Boundary terms in a cluster bound for the infinite-U Hubbard model on the Shastry–Sutherland lattice at n = 1/2

Spin-½ electrons move on an infinite two-dimensional lattice with sites A, B, C and D in each cell, and the operators c are projected so that no site is doubly occupied. Each cell's bonds, with the far end's cell offset in brackets, are of two types:
  α (sides): A–B, A–C, B–D, C–D, B–A(1,0), D–C(1,0), C–A(0,1), D–B(0,1), with t = −1
  β (dimers): A–D, B–C(1,−1), with t = −1.5
Each site has five bonds.

  H = −Σ_bonds t T_ij,

with T_ij = Σ_σ (c†_iσ c_jσ + h.c.) and n_i = n_i↑ + n_i↓. There are n = 1/2 electrons per site, or 2 per cell, and e is the ground-state energy per site.

Take the cluster B01 C10 A11 B11 C11 D11 B12 C21, with sites numbered 1 to 8 in that order. Sites are named by position, so B10 is site B of cell (1,0). Which equalities between the means of equivalent operators raise its lower bound on e most, starting from equal weights?

Bounds are rounded outwards (lower ones down, upper ones up). Gaps and percentages come from the printed numbers.

Averaging a ground state over the lattice's symmetries keeps its energy and gives equivalent terms equal means. All sites are equivalent. So if a cluster operator h has the same total coefficient, for each type of term, as one cell of H − μ Σ n_i, then 4e − 2μ = ⟨h⟩, which is at least the lowest level λ of h over all sectors of particle number and Sᶻ. Each bound has its own best μ, and a cluster's means refer to a mixture of the lowest states of h with the right density. The cluster has the bonds α 13 23 34 35 46 56 67 68, β 12 36 78. Equal weights give
  h = (T_12 + T_13 + T_23 + T_34 + T_35 + T_36 + T_46 + T_56 + T_67 + T_68 + T_78) − μ[0.5(n_1 + n_2 + n_3 + n_4 + n_5 + n_6 + n_7 + n_8)],
and e ≥ −1.3970 at μ ≈ 0.00. The largest sector has 560 states. Some of the means that should agree are (uncertified)
  T_12 −0.843, T_36 −0.373;
  n_1 0.578, n_3 0.602, n_4 0.241.

Upper bounds come from trial states. Uncorrelated sites, filled at random, have energy 0. A Fermi sea with one fixed spin direction on each site (a net spin of 0.25 per site) gives e ≤ −1.0787. Separate strips holding 13/15 of the bonds, in matrix-product states of bond dimension 50, give e ≤ −1.0218. A gap is the distance from a lower bound to −1.0787, relative to the energy 1.0787 gained over the uncorrelated sites.

If operators F and G are equivalent in the lattice, a multiple of F − G may be added to h, and the best one forces ⟨F⟩ = ⟨G⟩. Below, operators are averaged over the permutations generated by (7 8), (4 5), (1 2) and (1 7)(2 8)(3 6). We write S_i for the spin at i and S_ij = ½ c†_i σ c_j + h.c. (σ being the Pauli matrices). For the five types of operator whose means disagree most, among simple ones on up to three orbitals, imposing just the most violated relation gives
  T_36 − T_12, with mean 0.470: e ≥ −1.2482;
  n_4 T_36 − n_3 T_12, with mean 0.412: e ≥ −1.2509;
  n_3 − n_4, with mean 0.361: e ≥ −1.3116;
  n_1 n_3 − n_3 n_4, with mean 0.206: e ≥ −1.2952;
  n_3 n_6 − n_1 n_2, with mean 0.171: e ≥ −1.3761.
Each step below makes such trials and keeps the best, reoptimizing all coefficients. An arrow is a translation, and ~ another symmetry.
step | F | G | their sites | ⟨F⟩, ⟨G⟩ before | both after | lower bound | its rise as a share of the starting gap
1 | T_36 | T_12 | A11 D11 ~ B01 C10 | −0.373, −0.843 | −0.584 | −1.2482 | 47%
2 | S_4·S_36 | S_3·S_12 | B11 A11 D11 ~ A11 B01 C10 | −0.049, −0.155 | −0.097 | −1.2280 | 6.3%
3 | n_3 | n_1 | A11 ~ B01 | 0.551, 0.468 | 0.528 | −1.2216 | 2.0%
4 | n_4 T_36 | n_3 T_12 | B11 A11 D11 ~ A11 B01 C10 | −0.326, −0.415 | −0.381 | −1.2162 | 1.7%
5 | T_34 | T_13 | A11 B11 ~ B01 A11 | −0.346, −0.414 | −0.373 | −1.2083 | 2.5%
6 | n_3 | n_4 | A11 ~ B11 | 0.509, 0.474 | 0.500 | −1.2048 | 1.1%
7 | n_3 n_6 | n_1 n_2 | A11 D11 ~ B01 C10 | 0.153, 0.137 | 0.153 | −1.2048 | 0%

Steps 2, 4 and 7 bring in operators that h did not contain. Rounded to three decimals, which removes step 7, the final certificate, at μ = −0.75, adds to h
  2(T_36 − T_12) + 0.853(S_4·S_36 − S_3·S_12) + 1.5(n_3 − n_1) − 0.213(n_4 T_36 − n_3 T_12) + 1.333(T_34 − T_13) + 0.75(n_3 − n_4).
With 0, 1, 2, … electrons the lowest levels are about 0.00, −1.95, −3.319, −3.319, −3.319, −3.319, −3.319, −2.86, 3.00. The proved minimum gives e ≥ [−3.3192 − 0.75 × 2]/4 = −1.2048.

Optimizing the weights of H's terms imposes 4 relations and gives −1.2110. Whole families add to that:
family | more relations | lower bound | share of that gap closed
+ S_k·S_ij | 2 | −1.2049 | 4.6%
+ S_i·S_j | 2 | −1.2058 | 3.9%
+ n_i n_j | 2 | −1.2064 | 3.5%
+ n_k n_i n_j | 1 | −1.2065 | 3.4%
+ n_k S_i·S_j | 2 | −1.2084 | 2.0%
+ n_k T_ij | 2 | −1.2105 | 0.4%
+ the families on up to two orbitals together | 4 | −1.2058 | 3.9%
+ the families on up to three orbitals together | 11 | −1.2048 | 4.7%
The single families' largest mismatches at the optimized weights are S_4·S_36 −0.083 against S_3·S_12 −0.125; S_3·S_6 0.037 against S_1·S_2 0.014; n_3 n_6 0.160 against n_1 n_2 0.115; n_3 n_4 n_6 0.021 against n_1 n_2 n_3 0.001; n_4 S_3·S_6 0.004 against n_3 S_1·S_2 −0.0002; n_3 T_46 −0.303 against n_1 T_23 −0.312.
The last row took 0.4 s from a warm start, and the seven chosen relations reach 100% of its gain over their starting point.

The gap 0.1261 of the best bound splits among the terms of H by the difference of their uncertified means:
term | coefficient per site | mean in the bound | in the best trial state | part of the gap
T_ij on α bonds | 2 | −0.3689 | −0.3080 | 0.122
T_ij on β bonds | 0.75 | −0.6227 | −0.6171 | 0.004

Result: −1.2048 ≤ e ≤ −1.0787, a gap of 12%. The lower bound comes from step 7, as worked above.